Is there a gap in a qubit chain with the moves 0001 ↔ 1000 and 0111 ↔ 1101?

Each site of an infinite chain has the states |0⟩, |1⟩, and H = Σhᵢ, where hᵢ acts on 4 consecutive sites as P₁ + P₂ + P₃, with orthogonal projectors on
P₁: 2|0001⟩ − 3|1000⟩
P₂: 3|0111⟩ + 2|1101⟩
P₃: the span of |1001⟩, |1010⟩
Bound Δ, the infimum of the positive spectrum over all finite defects and domain walls between zero-energy states.

All bounds are rounded outwards (lower ones down, upper ones up). The percentage width comes from the printed bounds, as does the percentage after “at least”, which is rounded down.

The moves conserve the count N(1). Up to period 3, the repeating patterns on which no term acts are 0 and 1.

Upper bounds. H maps a finite defect in such patterns only to other shapes and positions of it, and any positive level among these is at least Δ (z is the Bloch phase per step, tried at ±1). A search of hundreds of defects for low levels gave this example:
- …000 1 000… only hops, in steps of 3. On it 13H = 13 − 6z − 6z⁻¹. At z = 1 this is 1/13.

On 5 sites, h₁+h₂ splits the strings on which it acts into connected classes:
00001 01000 (and 4 more with this spectrum): [[4,−6], [−6,9]]/13, eigenvalues 0, 1
00011 10001 11000: [[4,−6,0], [−6,13,−6], [0,−6,9]]/13, eigenvalues 0, 7/13, 19/13
01001 (and 6 more with this spectrum): 1
01110 11010: [[9,6], [6,17]]/13, characteristic polynomial 13x² − 26x + 9, eigenvalues (13 − 2√13)/13, (13 + 2√13)/13

On 7 sites, h₁+h₂+h₃+h₄ has these lowest classes:
0000101 0100001 0101000: [[4,−6,0], [−6,13,−6], [0,−6,22]]/13, characteristic polynomial (x − 1)(169x² − 338x + 16), eigenvalues (13 − 3√17)/13, 1, (13 + 3√17)/13
0000111 0001101 0100011 0110001 0111000 1000101 1100001 1101000: [[13,6,−6,0,0,0,0,0], [6,8,0,0,0,−6,0,0], [−6,0,13,−6,0,0,0,0], [0,0,−6,13,−6,0,0,0], [0,0,0,−6,18,0,0,6], [0,−6,0,0,0,13,−6,0], [0,0,0,0,0,−6,13,−6], [0,0,0,0,6,0,−6,26]]/13, eigenvalues 0.0138, (13 − 6√2)/13, 0.545, 1, …
0001011 1000011 1010001 1011000: [[4,−6,0,0], [−6,13,−6,0], [0,−6,26,−6], [0,0,−6,9]]/13, characteristic polynomial 2197x⁴ − 8788x³ + 10049x² − 3458x + 144, eigenvalues 0.0481, 0.531, 1.11, 2.31
0001111 0011011 1000111 1001101 1100011 1110001 1111000: [[13,6,−6,0,0,0,0], [6,4,0,0,0,0,0], [−6,0,22,6,−6,0,0], [0,0,6,17,0,0,0], [0,0,−6,0,13,−6,0], [0,0,0,0,−6,13,−6], [0,0,0,0,0,−6,9]]/13, eigenvalues 0.0348, 0.216, 0.642, 1, …
0011111 0110111 0111101 1100111 1101101: [[9,6,0,0,0], [6,13,6,0,0], [0,6,13,0,6], [0,0,0,22,6], [0,0,6,6,8]]/13, eigenvalues 0.0856, 0.386, 1, 1.61, …

Lower bounds. Let εₘ be the least nonzero level of m consecutive terms with open ends. Terms more than 3 apart commute, so their products are ≥ 0, and ‖h‖ ≤ 1. Squaring the block and adding its translates, as Knabe did, then gives Δ ≥ (mεₘ − 3²)/(m − 3), which no length below makes positive. More flexibly, a semidefinite program makes Σᵢⱼhᵢhⱼ/(m − |i − j|) − γΣhᵢ/m + Y⊗1 − 1⊗Y ≥ 0 on the block, where Y acts on the excited states of m − 1 terms, within each class of strings that they connect. Over all translates Y cancels and only distant products are missing, so H² ≥ γH and Δ ≥ γ.
m | largest matrix | εₘ ≥ | in the class of | unknowns in Y | γ | seconds
4 | 8 | 0.0138 | 0000111 | 65 | fails (≈ −0.61) | 0.06
5 | 12 | 0.0138 | 00000111 | 222 | fails (≈ −0.30) | 0.1
6 | 23 | 0.0131 | 000000111 | 656 | 0.0362 | 0.8
7 | 33 | 0.0167 | 0000000111 | 1952 | 0.0769230 | 3
8 | 58 | 0.0167 | 00000000111 | – | not run | 0.3
9 | 102 | 0.0163 | 000000000111 | – | not run | 0.6

What mattered at m = 7. Each version of that inequality is limited by a worst block state (uncertified), whose products at distance 0, 1, … add up to about the best γ, in units of its energy. With Y = 0 it has ≈0, 24, 24, 10, 25, 16, 1% of its energy on successive terms (averaged over degenerate states), whereas Y forces equal shares.
version | % of its energy in the leading parts of h | products by distance | γ
Y = 0 | P₁: 46, P₂: 34, P₃: 20 | 1.000, −0.037, −0.622, −0.863, 0.060, ≈0, ≈0 | none
no products beyond distance 3 | P₂: 63, P₁: 22, P₃: 15 | 1.0000, −0.1360, −0.3454, −0.5053 | 0.0133
full | P₁: 61, P₂: 39 | 1.0000, ≈0, −0.3598, −0.5633, ≈0, ≈0, ≈0 | 0.0769230

So 0.0769230 ≤ Δ ≤ 1/13, a width of under 0.001% of the upper bound. The level ε₉ ≤ 0.0164, with <1, ≈0, 2, 3, ≈0, 11, 48, 1, 35% of its energy on successive terms, lies at least 78% below Δ: the ends put it inside the bulk gap.